E⊗e Jahn–Teller model with spin–orbit splitting: which of two sectors lies lower

A doublet (σz = ±1, σ₊ = σ₋† = |↑⟩⟨↓|) couples to the two circular components a and b of an untruncated vibration. In units of a's quantum,
H = a†a + b†b + σz + (aσ₊ + a†σ₋) + (b†σ₊ + bσ₋).
E₁ is the lowest energy among the states that H connects to |0,0,↓⟩ (no quanta in a, none in b), and E₂ the same for |0,1,↓⟩. Enclose E₂ − E₁.

Bounds are rounded outwards (lower ones down, upper ones up), and pivots are rounded down. Gaps come from the printed numbers.

First sector. aσ₊ annihilates |0,0,↓⟩, and b†σ₊ and a†σ₋ alternately generate |0,0,↓⟩, |0,1,↑⟩, |1,1,↓⟩, |1,2,↑⟩, |2,2,↓⟩, …. In this chain d(n) = ⟨n|H|n⟩ and β(n) = ⟨n−1|H|n⟩², counting sites from 0.
|j,j,↓⟩: d(2j) = j + j − 1 = 2j − 1, β(2j) = j.
|j,j+1,↑⟩: d(2j+1) = j + (j+1) + 1 = 2j + 2, β(2j+1) = j+1.
Thus d = −1, 2, 1, 4, 3, 6, 5, 8, … and β = 0, 1, 1, 2, 2, 3, 3, 4, ….

Second sector. aσ₊ annihilates |0,1,↓⟩, and b†σ₊ and a†σ₋ alternately generate |0,1,↓⟩, |0,2,↑⟩, |1,2,↓⟩, |1,3,↑⟩, |2,3,↓⟩, ….
|j,j+1,↓⟩: d(2j) = j + (j+1) − 1 = 2j, β(2j) = j.
|j,j+2,↑⟩: d(2j+1) = j + (j+2) + 1 = 2j + 3, β(2j+1) = j+2.
Thus d = 0, 3, 2, 5, 4, 7, 6, 9, … and β = 0, 2, 1, 3, 2, 4, 3, 5, ….

In the first sector, ψ = (20, −7, 4, −1) has Σψ² = 466 and Σdψ² = −400 + 98 + 16 + 4 = −282, and the links subtract 2(140√1 + 28√1 + 4√2) ≥ 347.31, so ⟨H⟩ ≤ (−282 − 347.31)/466 ≤ −1.35. For any weight q > 0, a link can lower the energy by at most qψ(n)² + (β/q)ψ(n−1)², by a completed square. So H ≥ diag R, with R(n) = d(n) − q(n) − β(n+1)/q(n+1) and q(0) = 0. In the second sector, q(2j) = 1.6j and q(2j+1) = 1.6(j+2) give
R(2j) = 2j − 1.6j − 0.625 = 0.4j − 0.625,
R(2j+1) = 2j + 3 − 1.6(j+2) − 0.625 = 0.4j − 0.825.
Beyond site 3, R(n) ≥ R(5) = −0.025 ≥ x = −0.637, so there the pivots of H − x, eliminated inwards by p(n) = d(n) − x − β(n+1)/p(n+1), are at least q(n). From q(4) = 3.2, rounding down:
p(3): 5.637 − 2/3.2 → 5.012
p(2): 2.637 − 3/5.012 → 2.038
p(1): 3.637 − 1/2.038 → 3.146
p(0): 0.637 − 2/3.146 → 0.001
All are positive, so E₂ ≥ −0.637 > −1.35 ≥ E₁.

Conversely, for E₂, ψ = (20, −9, 4, −1) has Σψ² = 498 and Σdψ² = 243 + 32 + 5 = 280, and the links subtract 2(180√2 + 36√1 + 4√3) ≥ 594.97, so ⟨H⟩ ≤ (280 − 594.97)/498 ≤ −0.632. For E₁, q(2j) = 1.6j and q(2j+1) = 1.6(j+1) give
R(2j) = 2j − 1 − 1.6j − 0.625 = 0.4j − 1.625,
R(2j+1) = 2j + 2 − 1.6(j+1) − 0.625 = 0.4j − 0.225.
Beyond site 3, R(n) ≥ R(4) = −0.825 ≥ x = −1.354, and from q(4) = 3.2:
p(3): 5.354 − 2/3.2 → 4.729
p(2): 2.354 − 2/4.729 → 1.931
p(1): 3.354 − 1/1.931 → 2.836
p(0): 0.354 − 1/2.836 → 0.001
Hence 0.713 ≤ E₂ − E₁ ≤ −0.632 + 1.354 = 0.722.

With more digits, and the two gaps' sum relative to the splitting of about 0.717:
last site kept | E₁ | E₂ | both gaps/splitting | decided | time
1 | [−1.365, −1.302] | [−0.660, −0.561] | 0.23 | yes | 5 ms
2 | [−1.360, −1.342] | [−0.637, −0.618] | 0.052 | yes | 5 ms
3 | [−1.3528, −1.3514] | [−0.6360, −0.6334] | 0.0056 | yes | 5 ms
4 | [−1.35257, −1.35237] | [−0.63536, −0.63506] | 7.0e-4 | yes | 6 ms
5 | [−1.352503, −1.352490] | [−0.635324, −0.635299] | 5.3e-5 | yes | 5 ms
So 0.717166 ≤ E₂ − E₁ ≤ 0.717204 from the last row, against 1 without the coupling. The last row's upper states have ⟨a†a⟩ ≈ 0.0315, ⟨b†b⟩ ≈ 0.141 and ⟨σz⟩ ≈ −0.781, against ⟨a†a⟩ ≈ 0.0435, ⟨b†b⟩ ≈ 1.21 and ⟨σz⟩ ≈ −0.670 (uncertified).

With the couplings scaled by λ:
λ | E₂ − E₁
0.25 | [0.979, 0.980]
0.5 | [0.920, 0.921]
0.75 | [0.829, 0.830]
1 | [0.717, 0.718]
1.25 | [0.596, 0.597]
1.5 | [0.480, 0.481]
2 | [0.294, 0.295]